From DQ towards DQG, one inequality at a time: thiirane (C₂H₄S) with C–S at 2 Å, (6e, 6o)

The model geometry is C2v, with these bond lengths in Å: C1–C2 1.48; each C–S 1.81; C1–H1, C1–H2, C2–H3, C2–H4 1.09. Angle: H1–C1–C2 118°. Dihedral: S–C1–C2–H3 −107°. From there C1–S and C2–S are set to 2 Å, with the other exactly given coordinates fixed. H is the Coulomb Hamiltonian of 6 electrons in the 6 natural orbitals of a ¹A₁ CASSCF/cc-pVDZ solution, with 13 inner orbitals (6 a₁, 1 a₂, 3 b₁, 3 b₂) kept full. This finite model is defined by its integrals in double precision, and its lower bounds say nothing about the continuum.

Orbitals (C2v labels; main atomic weights):
1 (a₁): σ(C1–C2); C 2p 76%, C 2s 18%
2 (b₂): mixed; S 3p 67%, C 2p 28%
3 (a₁): σ(C–S); C 2p 53%, S 3p 43%
4 (b₂): σ*(C–S); C 2p 61%, S 3p 32%
5 (a₁): σ*(C–S); S 3p 51%, C 2p 34%
6 (b₂): σ*(C1–C2); C 2p 64%, C 2s 34%

The determinant Φ with occupations |222000⟩ lies at −475.5530 hartree. E is H's lowest singlet eigenvalue, in millihartree (mEh) from there, and −E will be called the correlation energy. Starting from the DQ lower bound, how much does each short violated inequality of type G buy?

Energy bounds are rounded outwards (lower ones down, upper ones up). The gaps and percentages that follow come from the printed numbers.

⟨H⟩ is linear in the one- and two-electron density matrices (the moments), so its minimum under conditions that every state obeys is a lower bound, here certified in interval arithmetic. The minimizing moments are called the optimum. With annihilators a, occupations n = a†a and their total N, ⟨B†B⟩ ≥ 0 for any linear combination B of monomials aa (D), a†a† (Q) or a†a (G). The moments are spin-invariant, and obey the sum rules ⟨X(N − 6)⟩ = ⟨XS_z⟩ = 0 for X = 1 or a†a.

Full CI (92 ¹A₁ functions) gives a state Ψ with the leading weights |222000⟩ 0.935, |211110⟩ 0.022, |202200⟩ 0.012, |220020⟩ 0.0074, |220200⟩ 0.0060, |121101⟩ 0.0057 and occupations 1.979, 1.946, 1.942, 0.067, 0.045, 0.021. Ψ proves E ≤ −76.11 and is numerically exact, so a lower bound's gap to that is its own slack. DQ gives E ≥ −293.3, a gap of 285% of the correlation energy, and DQG gives E ≥ −82.71 (8.7%, in 0.08 s). Each step below finds a few monomials that expose a violation in the last optimum, imposes the condition on all their combinations (a small block of its matrix), and minimizes again. Progress is given as a share of the way from DQ to DQG. Moments are uncertified, and those of the DQ optimum include the occupations 1.870, 1.816, 1.820, 0.183, 0.181, 0.130.

Step 1. The optimum violates G on orbitals 2 [mixed], 3 [σ(C–S)] and 4, 5 [σ*(C–S)]. Take B₁ = a†₄↑a₂↑, B₂ = a†₃↑a₅↑ and B₃ = a†₃↓a₅↓.
rounded mean of | Ψ | DQ
B₁†B₁ = n₂↑(1−n₄↑) = n₂↑ − n₂↑n₄↑ | 0.961 | 0.908
B₂†B₂ = (1−n₃↑)n₅↑ = n₅↑ − n₃↑n₅↑ | 0.017 | 0.090
B₃†B₃ = (1−n₃↓)n₅↓ = n₅↓ − n₃↓n₅↓ | 0.017 | 0.090
B₁†B₂ = a†₂↑a₄↑a†₃↑a₅↑ = a†₂↑a†₃↑a₅↑a₄↑ | 0.038 | 0.275
B₁†B₃ = a†₂↑a₄↑a†₃↓a₅↓ = a†₂↑a†₃↓a₅↓a₄↑ | 0.085 | 0.275
B₂†B₃ = a†₅↑a₃↑a†₃↓a₅↓ = −a†₃↓a†₅↑a₅↓a₃↑ | 0.007 | 0.000
For B = B₁ − 2B₂ − 2B₃, the last column gives ⟨B†B⟩ = 0.908 + 4×0.090 + 4×0.090 − 4×0.275 − 4×0.275 + 8×0.000 = −0.572, against 0.661 in Ψ. Then E ≥ −285.6, up by 7.7, and 3.7% of the way.

Step 2. The optimum violates G on orbitals 2 [mixed] and 3 [σ(C–S)]. Take B₁ = a†₂↑a₃↑ and B₂ = a†₃↓a₂↓.
rounded mean of | Ψ | after step 1
B₁†B₁ = (1−n₂↑)n₃↑ = n₃↑ − n₂↑n₃↑ | 0.025 | 0.008
B₂†B₂ = n₂↓(1−n₃↓) = n₂↓ − n₂↓n₃↓ | 0.027 | 0.007
B₁†B₂ = a†₃↑a₂↑a†₃↓a₂↓ = a†₃↑a†₃↓a₂↓a₂↑ | 0.012 | 0.037
In the last column the cross term's size exceeds the Cauchy–Schwarz limit √(0.008×0.007) = 0.007. For B = B₁ − B₂, ⟨B†B⟩ = 0.008 + 0.007 − 2×0.037 = −0.059, against 0.028 in Ψ. Then E ≥ −284.5, up by 1.1, and 4.2% of the way.

Step 3. The optimum violates G on orbitals 1 [σ(C1–C2)], 2 [mixed], 3 [σ(C–S)], 4, 5 [σ*(C–S)] and 6 [σ*(C1–C2)]. Take B₁ = a†₄↓a₃↓, B₂ = a†₂↓a₅↓ and B₃ = a†₁↑a₆↑.
rounded mean of | Ψ | after step 2
B₁†B₁ = n₃↓(1−n₄↓) = n₃↓ − n₃↓n₄↓ | 0.951 | 0.895
B₂†B₂ = (1−n₂↓)n₅↓ = n₅↓ − n₂↓n₅↓ | 0.007 | 0.088
B₃†B₃ = (1−n₁↑)n₆↑ = n₆↑ − n₁↑n₆↑ | 0.009 | 0.077
B₁†B₂ = a†₃↓a₄↓a†₂↓a₅↓ = −a†₂↓a†₃↓a₅↓a₄↓ | −0.038 | −0.216
B₁†B₃ = a†₃↓a₄↓a†₁↑a₆↑ = −a†₁↑a†₃↓a₆↑a₄↓ | 0.042 | 0.228
B₂†B₃ = a†₅↓a₂↓a†₁↑a₆↑ = −a†₁↑a†₅↓a₆↑a₂↓ | 0.001 | 0.019
For B = B₁ + 2B₂ − 2B₃, the last column gives ⟨B†B⟩ = 0.895 + 4×0.088 + 4×0.077 − 4×0.216 − 4×0.228 − 8×0.019 = −0.373, against 0.687 in Ψ. Then E ≥ −282.0, up by 2.5, and 5.4% of the way.

Step 4. The optimum violates G on orbitals 1 [σ(C1–C2)] and 2 [mixed]. For B = a†₁↑a₂↓, B†B = (1−n₁↑)n₂↓ = n₂↓ − n₁↑n₂↓ has the mean 0.009 in Ψ, but −0.022 in that optimum. Then E ≥ −281.6, up by 0.4, and 5.6% of the way.

Step 5. The optimum violates G on orbitals 2 [mixed], 3 [σ(C–S)] and 4, 5 [σ*(C–S)]. Take B₁ = a†₅↓a₃↓, B₂ = a†₄↓a₂↓ and B₃ = a†₂↑a₄↑.
rounded mean of | Ψ | after step 4
B₁†B₁ = n₃↓(1−n₅↓) = n₃↓ − n₃↓n₅↓ | 0.966 | 0.899
B₂†B₂ = n₂↓(1−n₄↓) = n₂↓ − n₂↓n₄↓ | 0.961 | 0.899
B₃†B₃ = (1−n₂↑)n₄↑ = n₄↑ − n₂↑n₄↑ | 0.022 | 0.096
B₁†B₂ = a†₃↓a₅↓a†₄↓a₂↓ = −a†₃↓a†₄↓a₅↓a₂↓ | −0.017 | −0.009
B₁†B₃ = a†₃↓a₅↓a†₂↑a₄↑ = a†₂↑a†₃↓a₅↓a₄↑ | 0.085 | 0.221
B₂†B₃ = a†₂↓a₄↓a†₂↑a₄↑ = a†₂↑a†₂↓a₄↓a₄↑ | −0.111 | −0.261
For B = B₁ − B₂ − 3B₃, the last column gives ⟨B†B⟩ = 0.899 + 0.899 + 9×0.096 + 2×0.009 − 6×0.221 − 6×0.261 = −0.212, against 0.983 in Ψ. Then E ≥ −279.7, up by 1.9, and 6.5% of the way.

Step 6. The optimum violates G on orbitals 1 [σ(C1–C2)], 2 [mixed], 3 [σ(C–S)], 4, 5 [σ*(C–S)] and 6 [σ*(C1–C2)]. Take B₁ = a†₄↑a₃↑, B₂ = a†₂↑a₅↑ and B₃ = a†₁↑a₆↑.
rounded mean of | Ψ | after step 5
B₁†B₁ = n₃↑(1−n₄↑) = n₃↑ − n₃↑n₄↑ | 0.951 | 0.889
B₂†B₂ = (1−n₂↑)n₅↑ = n₅↑ − n₂↑n₅↑ | 0.007 | 0.092
B₃†B₃ = (1−n₁↑)n₆↑ = n₆↑ − n₁↑n₆↑ | 0.009 | 0.083
B₁†B₂ = a†₃↑a₄↑a†₂↑a₅↑ = −a†₂↑a†₃↑a₅↑a₄↑ | −0.038 | −0.210
B₁†B₃ = a†₃↑a₄↑a†₁↑a₆↑ = −a†₁↑a†₃↑a₆↑a₄↑ | 0.027 | 0.216
B₂†B₃ = a†₅↑a₂↑a†₁↑a₆↑ = −a†₁↑a†₅↑a₆↑a₂↑ | 0.004 | 0.022
For B = B₁ + 2B₂ − 2B₃, the last column gives ⟨B†B⟩ = 0.889 + 4×0.092 + 4×0.083 − 4×0.210 − 4×0.216 − 8×0.022 = −0.291, against 0.723 in Ψ. Then E ≥ −278.2, up by 1.5, and 7.2% of the way.

Step 7. The optimum violates G on orbitals 1 [σ(C1–C2)], 4, 5 [σ*(C–S)] and 6 [σ*(C1–C2)]. Take B₁ = a†₁↑a₆↑, B₂ = a†₅↑a₄↑ and B₃ = a†₅↓a₄↓.
rounded mean of | Ψ | after step 6
B₁†B₁ = (1−n₁↑)n₆↑ = n₆↑ − n₁↑n₆↑ | 0.009 | 0.084
B₂†B₂ = n₄↑(1−n₅↑) = n₄↑ − n₄↑n₅↑ | 0.031 | 0.013
B₃†B₃ = n₄↓(1−n₅↓) = n₄↓ − n₄↓n₅↓ | 0.031 | 0.013
B₁†B₂ = a†₆↑a₁↑a†₅↑a₄↑ = −a†₅↑a†₆↑a₄↑a₁↑ | −0.001 | −0.041
B₁†B₃ = a†₆↑a₁↑a†₅↓a₄↓ = −a†₅↓a†₆↑a₄↓a₁↑ | −0.001 | −0.037
B₂†B₃ = a†₄↑a₅↑a†₅↓a₄↓ = −a†₄↑a†₅↓a₅↑a₄↓ | 0.008 | −0.009
For B = B₁ + B₂ + B₃, the last column gives ⟨B†B⟩ = 0.084 + 0.013 + 0.013 − 2×0.041 − 2×0.037 − 2×0.009 = −0.064, against 0.083 in Ψ. Then E ≥ −277.3, up by 0.9, and 7.6% of the way.

Step 8. The optimum violates G on orbitals 1 [σ(C1–C2)], 3 [σ(C–S)], 4 [σ*(C–S)] and 6 [σ*(C1–C2)]. Take B₁ = a†₆↑a₁↑, B₂ = a†₃↑a₄↑ and B₃ = a†₃↓a₄↓.
rounded mean of | Ψ | after step 7
B₁†B₁ = n₁↑(1−n₆↑) = n₁↑ − n₁↑n₆↑ | 0.989 | 0.915
B₂†B₂ = (1−n₃↑)n₄↑ = n₄↑ − n₃↑n₄↑ | 0.013 | 0.078
B₃†B₃ = (1−n₃↓)n₄↓ = n₄↓ − n₃↓n₄↓ | 0.013 | 0.078
B₁†B₂ = a†₁↑a₆↑a†₃↑a₄↑ = −a†₁↑a†₃↑a₆↑a₄↑ | 0.027 | 0.214
B₁†B₃ = a†₁↑a₆↑a†₃↓a₄↓ = −a†₁↑a†₃↓a₆↑a₄↓ | 0.042 | 0.217
B₂†B₃ = a†₄↑a₃↑a†₃↓a₄↓ = −a†₃↓a†₄↑a₄↓a₃↑ | −0.001 | −0.008
For B = B₁ − 2B₂ − 2B₃, the last column gives ⟨B†B⟩ = 0.915 + 4×0.078 + 4×0.078 − 4×0.214 − 4×0.217 − 8×0.008 = −0.249, against 0.809 in Ψ. Then E ≥ −276.7, up by 0.6, and 7.9% of the way.

Step 9. The optimum violates G on orbitals 2 [mixed], 3 [σ(C–S)] and 4, 5 [σ*(C–S)]. Take B₁ = a†₄↓a₂↓, B₂ = a†₅↓a₃↓ and B₃ = a†₃↑a₅↑.
rounded mean of | Ψ | after step 8
B₁†B₁ = n₂↓(1−n₄↓) = n₂↓ − n₂↓n₄↓ | 0.961 | 0.894
B₂†B₂ = n₃↓(1−n₅↓) = n₃↓ − n₃↓n₅↓ | 0.966 | 0.888
B₃†B₃ = (1−n₃↑)n₅↑ = n₅↑ − n₃↑n₅↑ | 0.017 | 0.098
B₁†B₂ = a†₂↓a₄↓a†₅↓a₃↓ = −a†₂↓a†₅↓a₄↓a₃↓ | −0.017 | −0.010
B₁†B₃ = a†₂↓a₄↓a†₃↑a₅↑ = a†₂↓a†₃↑a₅↑a₄↓ | 0.085 | 0.231
B₂†B₃ = a†₃↓a₅↓a†₃↑a₅↑ = a†₃↑a†₃↓a₅↓a₅↑ | −0.087 | −0.232
For B = B₁ − B₂ − 4B₃, the last column gives ⟨B†B⟩ = 0.894 + 0.888 + 16×0.098 + 2×0.010 − 8×0.231 − 8×0.232 = −0.334, against 0.857 in Ψ. Then E ≥ −275.9, up by 0.8, and 8.3% of the way.

Step 10. The optimum violates G on orbitals 1 [σ(C1–C2)], 2 [mixed] and 3 [σ(C–S)]. Take B₁ = a†₂↑a₃↓ and B₂ = a†₁↑a₂↓.
rounded mean of | Ψ | after step 9
B₁†B₁ = (1−n₂↑)n₃↓ = n₃↓ − n₂↑n₃↓ | 0.017 | 0.020
B₂†B₂ = (1−n₁↑)n₂↓ = n₂↓ − n₁↑n₂↓ | 0.009 | 0.000
B₁†B₂ = a†₃↓a₂↑a†₁↑a₂↓ = −a†₁↑a†₃↓a₂↓a₂↑ | −0.001 | −0.017
In the last column B₂ has a mean square of about zero, which by Cauchy–Schwarz leaves no room for such a cross term. For B = B₁ + B₂, ⟨B†B⟩ = 0.020 + 0.000 − 2×0.017 = −0.014, against 0.024 in Ψ. Then E ≥ −275.6, up by 0.3, and 8.4% of the way.

Some later steps, taken in the same way:
step | type | the block's lowest eigenvalue | E ≥ | of the way | gap over −E
15 | G | −0.0043 | −274.6 | 8.9% | 261%
20 | G | −0.0025 | −273.6 | 9.4% | 259%
30 | G | −0.0020 | −272.7 | 9.8% | 258%
36 | G | −0.000073 | −272.6 | 9.8% | 258%

At step 10, withdrawing the block of step 1, 2, 3, 4, 5, 6, 7, 8, 9 or 10 would cost under 0.1, 0.1, 1.3, under 0.1, 0.9, 2.1, 1.3, 0.5, 0.9 or 0.3 mEh. After step 36 the search finds nothing more to add. After step 36, the whole matrix still has an eigenvalue of −0.33 in G.